Testing the pair occupations of five fermion modes

Let pᵢ = ⟨nᵢ⟩ and pᵢⱼ = ⟨nᵢnⱼ⟩, in percent. Does any state, with any mixture of particle numbers, have these values?
  (a) p₁ = 50, p₂ = 25, p₃ = 25, p₄ = 20, p₅ = 45, p₁₂ = 0, p₁₃ = 0, p₁₄ = 5, p₁₅ = 30, p₂₃ = 0, p₂₄ = 5, p₂₅ = 10, p₃₄ = 10, p₃₅ = 10, p₄₅ = 20
  (b) p₁ = 20, p₂ = 62, p₃ = 24, p₄ = 28, p₅ = 74, p₁₂ = 14, p₁₃ = 6, p₁₄ = 6, p₁₅ = 6, p₂₃ = 0, p₂₄ = 22, p₂₅ = 48, p₃₄ = 6, p₃₅ = 12, p₄₅ = 28
  (c) p₁ = 40, p₂ = 45, p₃ = 40, p₄ = 55, p₅ = 60, p₁₂ = 25, p₁₃ = 0, p₁₄ = 30, p₁₅ = 30, p₂₃ = 10, p₂₄ = 25, p₂₅ = 30, p₃₄ = 5, p₃₅ = 30, p₄₅ = 35
  (d) p₁ = 55, p₂ = 35, p₃ = 50, p₄ = 50, p₅ = 45, p₁₂ = 20, p₁₃ = 10, p₁₄ = 20, p₁₅ = 30, p₂₃ = 0, p₂₄ = 15, p₂₅ = 20, p₃₄ = 35, p₃₅ = 20, p₄₅ = 20

(a) A two-body density matrix must obey the N-representability conditions D, G and Q. Their diagonal parts say that a pair's four outcomes have nonnegative probabilities, pᵢⱼ, pᵢ − pᵢⱼ, pⱼ − pᵢⱼ and 100 − pᵢ − pⱼ + pᵢⱼ:
modes | both | first only | second only | neither
1 2 | 0 | 50 | 25 | 25
1 3 | 0 | 50 | 25 | 25
1 4 | 5 | 45 | 15 | 35
1 5 | 30 | 20 | 15 | 35
2 3 | 0 | 25 | 25 | 50
2 4 | 5 | 20 | 15 | 60
2 5 | 10 | 15 | 35 | 40
3 4 | 10 | 15 | 10 | 65
3 5 | 10 | 15 | 35 | 40
4 5 | 20 | 0 | 25 | 55
For three modes, the unknown ⟨nᵢnⱼnₖ⟩ cancels between opposite outcomes. All three agree with probability 100 − pᵢ − pⱼ − pₖ + pᵢⱼ + pᵢₖ + pⱼₖ (the T1 condition), and i alone differs with pᵢ − pᵢⱼ − pᵢₖ + pⱼₖ (T2):
modes | agree | each alone differs
1 2 3 | 0 | 50, 25, 25
1 2 4 | 15 | 50, 25, 10
1 2 5 | 20 | 30, 45, 5
1 3 4 | 20 | 55, 20, 5
1 3 5 | 20 | 30, 45, 5
1 4 5 | 40 | 35, 25, 0
2 3 4 | 45 | 30, 20, 5
2 3 5 | 25 | 25, 25, 25
2 4 5 | 45 | 30, 5, 20
3 4 5 | 50 | 25, 0, 25

All pass. But X = 2n₁ + 2n₂ + n₃ + n₄ − n₅ − 1 is a whole number, so X(X − 1)/2 ≥ 0. As n² = n, its mean in percent would be
  100 − p₁ − p₂ − p₃ − p₄ + 2p₅ + 4p₁₂ + 2p₁₃ + 2p₁₄ − 2p₁₅ + 2p₂₃ + 2p₂₄ − 2p₂₅ + p₃₄ − p₃₅ − p₄₅ = 100 − 50 − 25 − 25 − 20 + 90 + 10 − 60 + 10 − 20 + 10 − 10 − 20 = −10,
so no state has these values.

(b) For pairs:
modes | both | first only | second only | neither
1 2 | 14 | 6 | 48 | 32
1 3 | 6 | 14 | 18 | 62
1 4 | 6 | 14 | 22 | 58
1 5 | 6 | 14 | 68 | 12
2 3 | 0 | 62 | 24 | 14
2 4 | 22 | 40 | 6 | 32
2 5 | 48 | 14 | 26 | 12
3 4 | 6 | 18 | 22 | 54
3 5 | 12 | 12 | 62 | 14
4 5 | 28 | 0 | 46 | 26
For triples:
modes | agree | each alone differs
1 2 3 | 14 | 0, 54, 32
1 2 4 | 32 | 22, 32, 14
1 2 5 | 12 | 48, 6, 34
1 3 4 | 46 | 14, 18, 22
1 3 5 | 6 | 20, 12, 62
1 4 5 | 18 | 36, 0, 46
2 3 4 | 14 | 46, 40, 0
2 3 5 | 0 | 26, 60, 14
2 4 5 | 34 | 20, 26, 20
3 4 5 | 20 | 34, 6, 40

All pass, and a mixture of occupations has these values: 14% 00001, 12% 00100, 6% 00101, 26% 01001, 22% 01011, 6% 10111, 14% 11000.

(c) For pairs:
modes | both | first only | second only | neither
1 2 | 25 | 15 | 20 | 40
1 3 | 0 | 40 | 40 | 20
1 4 | 30 | 10 | 25 | 35
1 5 | 30 | 10 | 30 | 30
2 3 | 10 | 35 | 30 | 25
2 4 | 25 | 20 | 30 | 25
2 5 | 30 | 15 | 30 | 25
3 4 | 5 | 35 | 50 | 10
3 5 | 30 | 10 | 30 | 30
4 5 | 35 | 20 | 25 | 20
For triples:
modes | agree | each alone differs
1 2 3 | 10 | 25, 10, 55
1 2 4 | 40 | 10, 25, 25
1 2 5 | 40 | 15, 20, 25
1 3 4 | 0 | 15, 65, 20
1 3 5 | 20 | 40, 40, 0
1 4 5 | 40 | 15, 20, 25
2 3 4 | 0 | 15, 50, 35
2 3 5 | 25 | 35, 30, 10
2 4 5 | 30 | 25, 25, 20
3 4 5 | 15 | 40, 45, 0

All pass. But X = n₁ + n₂ + 2n₃ + n₄ − n₅ − 1 is a whole number, so X(X − 1)/2 ≥ 0. Its mean in percent would be
  100 − p₁ − p₂ − p₃ − p₄ + 2p₅ + p₁₂ + 2p₁₃ + p₁₄ − p₁₅ + 2p₂₃ + p₂₄ − p₂₅ + 2p₃₄ − 2p₃₅ − p₄₅ = 100 − 40 − 45 − 40 − 55 + 120 + 25 + 30 − 30 + 20 + 25 − 30 + 10 − 60 − 35 = −5,
so no state has these values.

(d) For pairs:
modes | both | first only | second only | neither
1 2 | 20 | 35 | 15 | 30
1 3 | 10 | 45 | 40 | 5
1 4 | 20 | 35 | 30 | 15
1 5 | 30 | 25 | 15 | 30
2 3 | 0 | 35 | 50 | 15
2 4 | 15 | 20 | 35 | 30
2 5 | 20 | 15 | 25 | 40
3 4 | 35 | 15 | 15 | 35
3 5 | 20 | 30 | 25 | 25
4 5 | 20 | 30 | 25 | 25
For triples:
modes | agree | each alone differs
1 2 3 | −10 | 25, 25, 60
1 2 4 | 15 | 30, 20, 35
1 2 5 | 35 | 25, 25, 15
1 3 4 | 10 | 60, 25, 5
1 3 5 | 10 | 35, 50, 5
1 4 5 | 20 | 25, 40, 15
2 3 4 | 15 | 55, 30, 0
2 3 5 | 10 | 35, 50, 5
2 4 5 | 25 | 20, 35, 20
3 4 5 | 30 | 15, 15, 40

The negative entry for modes 1, 2 and 3 rules them out. In another form, X = n₁ + n₂ + n₃ − 1 is a whole number, so X(X − 1)/2 ≥ 0. Its mean in percent would be
  100 − p₁ − p₂ − p₃ + p₁₂ + p₁₃ + p₂₃ = 100 − 55 − 35 − 50 + 20 + 10 = −10,
so no state has these values.